The Hartree–Fock weight in 2-aminothiazole, from energy moments

2-Aminothiazole, C₃H₄N₂S, has the SMILES Nc1nccs1, whose order numbers its heavy atoms. It is held planar, with these (y, z) in Å: N1 (0.10, 2.07), C2 (0.07, 0.70), N3 (−1.05, 0.02), C4 (−0.77, −1.33), C5 (0.55, −1.67), S6 (1.50, −0.25), H on N1 (−0.78, 2.56), H on N1 (0.96, 2.59). The other hydrogens lie on the outer bisectors, with C–H = 1.09 Å. Ĥ is the Coulomb Hamiltonian of 8 π electrons (44 more are frozen) in 6 orbitals: π₁² π₂² π₃² π₄² of Hartree–Fock (RHF) in cc-pVDZ, and the 2 virtual π combinations closest to the STO-3G space. Its rounded integrals define a finite-basis problem, not the continuum one. Energies are in mEh, with totals counted from E(RHF) = −622.361 Eh. The Fock levels are π₁ −580 (31% on C2), π₂ −462 (53% on N1), π₃ −381 (53% on S6), π₄ −297 (33% on C5), π₅ 242 (38% on C2) and π₆ 346 (37% on C4). Percentages are uncertified weights of orbitals on atoms and, below, of vectors in excitations i → a of the RHF determinant (only the largest are listed).

ψ is the lowest of 105 ¹A′ states (in Cs), with energy E₀. Bound w = |⟨Φ|ψ⟩|², for the RHF determinant Φ, from its Lanczos coefficients a_k (diagonal) and b_k, which encode its energy moments, and a sharp floor under the second level. Bounds are rounded outwards. Widths are taken from the printed bounds; other table entries, intermediate steps and diagnostics use unrounded values.

As exceptions, (V/D)², the share of the variance and the share of the slack come from the printed numbers.

The second ¹A′ level (27% π₄ → π₆), rounded down, is β = 281. A verified Cholesky factorization of Ĥ − β plus a rank-one term proves that only ψ lies below it (this step needs the whole matrix, and is not timed below). So w is Φ's whole weight below 281. These are the heaviest excitations in ψ, each with the norm V and mean energy D of its part of ĤΦ, and the first-order weight (V/D)² (all uncertified):
excitation | coupling V | energy D | (V/D)² | weight in ψ
π₄² → π₅² | 64 | 626 | 0.010 | 0.011
π₁ π₄ → π₅ π₆ | 61 | 1091 | 0.0031 | 0.0068
π₃ π₄ → π₅ π₆ | 60 | 844 | 0.0051 | 0.0061
π₂ π₄ → π₅ π₆ | 57 | 1085 | 0.0028 | 0.0055
π₄² → π₆² | 63 | 861 | 0.0054 | 0.0043

Their V² make up 49% of the variance, b₁² = 194.79². With a₁ = 0, Cantelli's inequality gives w ≥ 281²/(281² + 194.79²) ≈ 0.675. Next, a₂ = 905.44, so the Ritz values are 452.72 ∓ √(452.72² + 194.79²) = −40.13 and 945.57. As E₀ is below the first, averaging (Ĥ − 945.57)² in Φ gives w ≤ (194.79² + 945.57²)/985.70² ≈ 0.960 (Gauss). For the other side, the pivots of the Lanczos matrix minus β start from d₁ = −281, with d₂ = 905.44 − 281 + 194.79²/281 = 759.5. Closing the chain with a* = β + b₂²/d₂ = 281 + 330.36²/759.5 = 424.7 makes β an eigenvalue, with the levels −52.1, 281 and 1101.2 (Gauss–Radau) and the lowest eigenvector (1, −0.2673, 0.1852). No spectrum with these moments has less weight below β (Chebyshev–Markov–Stieltjes), so w ≥ 1/(1 + 0.2673² + 0.1852²) ≈ 0.904.

Repeating this for 8 steps (0.3 ms to find a_k and b_k), the lowest levels also enclose E₀ (Lehmann, Ritz). The last column uses the uncertified w = 0.94454:
k | a_k | b_k | d_k | a* | E₀ ≥ | E₀ ≤ | w ≥ | w ≤ | width/(1 − w)
1 | 0 | 195 | −281 | 146 | −135.1 | 0 | 0.675 | 1 | 5.9
2 | 905 | 330 | 759 | 425 | −52.1 | −40.1 | 0.904 | 0.960 | 1.0
3 | 1304 | 539 | 879 | 611 | −45.7 | −43.7 | 0.937 | 0.950 | 0.23
4 | 1437 | 626 | 826 | 756 | −44.81 | −44.37 | 0.9429 | 0.9464 | 0.063
5 | 1456 | 624 | 700 | 836 | −44.66 | −44.55 | 0.9441 | 0.9452 | 0.020
6 | 1540 | 790 | 703 | 1169 | −44.629 | −44.596 | 0.94442 | 0.94480 | 0.0069
7 | 1914 | 749 | 745 | 1034 | −44.6206 | −44.6119 | 0.94451 | 0.94463 | 0.0022
8 | 1533 | 587 | 499 | 970 | −44.6190 | −44.6169 | 0.944532 | 0.944564 | 0.00058

At k = 3, 58% of the slack is in the lower bound, whose spectrum puts 0.023 at 281. The true second level has 7.9×10⁻⁵, and the heaviest excited levels have 0.010 at 534 (50% π₄² → π₅²), 0.0051 at 755 (29% π₂ π₃ → π₅²) and 0.0072 at 775 (34% π₃ π₄ → π₅ π₆), uncertified. Lowering β to 118 or 21 would leave w ≥ 0.911 or 0.785. Knowing E₀ = −44.62 would give Eckart's w ≥ 281/325.62 ≈ 0.862, and Gordon's w ≤ 1/(1 + (44.62/194.79)²) ≈ 0.951, and then [0.9377, 0.9459] at k = 2, [0.9434, 0.9450] at k = 3 and [0.94434, 0.94465] at k = 4.

Varying N1–C2 (moving its two sides rigidly), with new orbitals each time:
N1–C2 | b₁ | a₂ | b₂ | β | w ≥ (Cantelli) | w at k = 2 | w later | heaviest excitation
1.20 Å | 193 | 974 | 354 | 298 | 0.704 | [0.914, 0.965] | [0.9496, 0.9527] at k = 4 | 1.1% π₄² → π₅²
1.37 Å | 195 | 905 | 330 | 281 | 0.675 | [0.904, 0.960] | [0.9429, 0.9464] at k = 4 | 1.1% π₄² → π₅²
1.50 Å | 196 | 874 | 320 | 270 | 0.654 | [0.897, 0.957] | [0.9391, 0.9427] at k = 4 | 1.1% π₄² → π₅²
1.60 Å | 197 | 858 | 315 | 265 | 0.642 | [0.893, 0.955] | [0.9370, 0.9406] at k = 4 | 1.1% π₄² → π₅²

So w falls at each step up to 1.50 Å.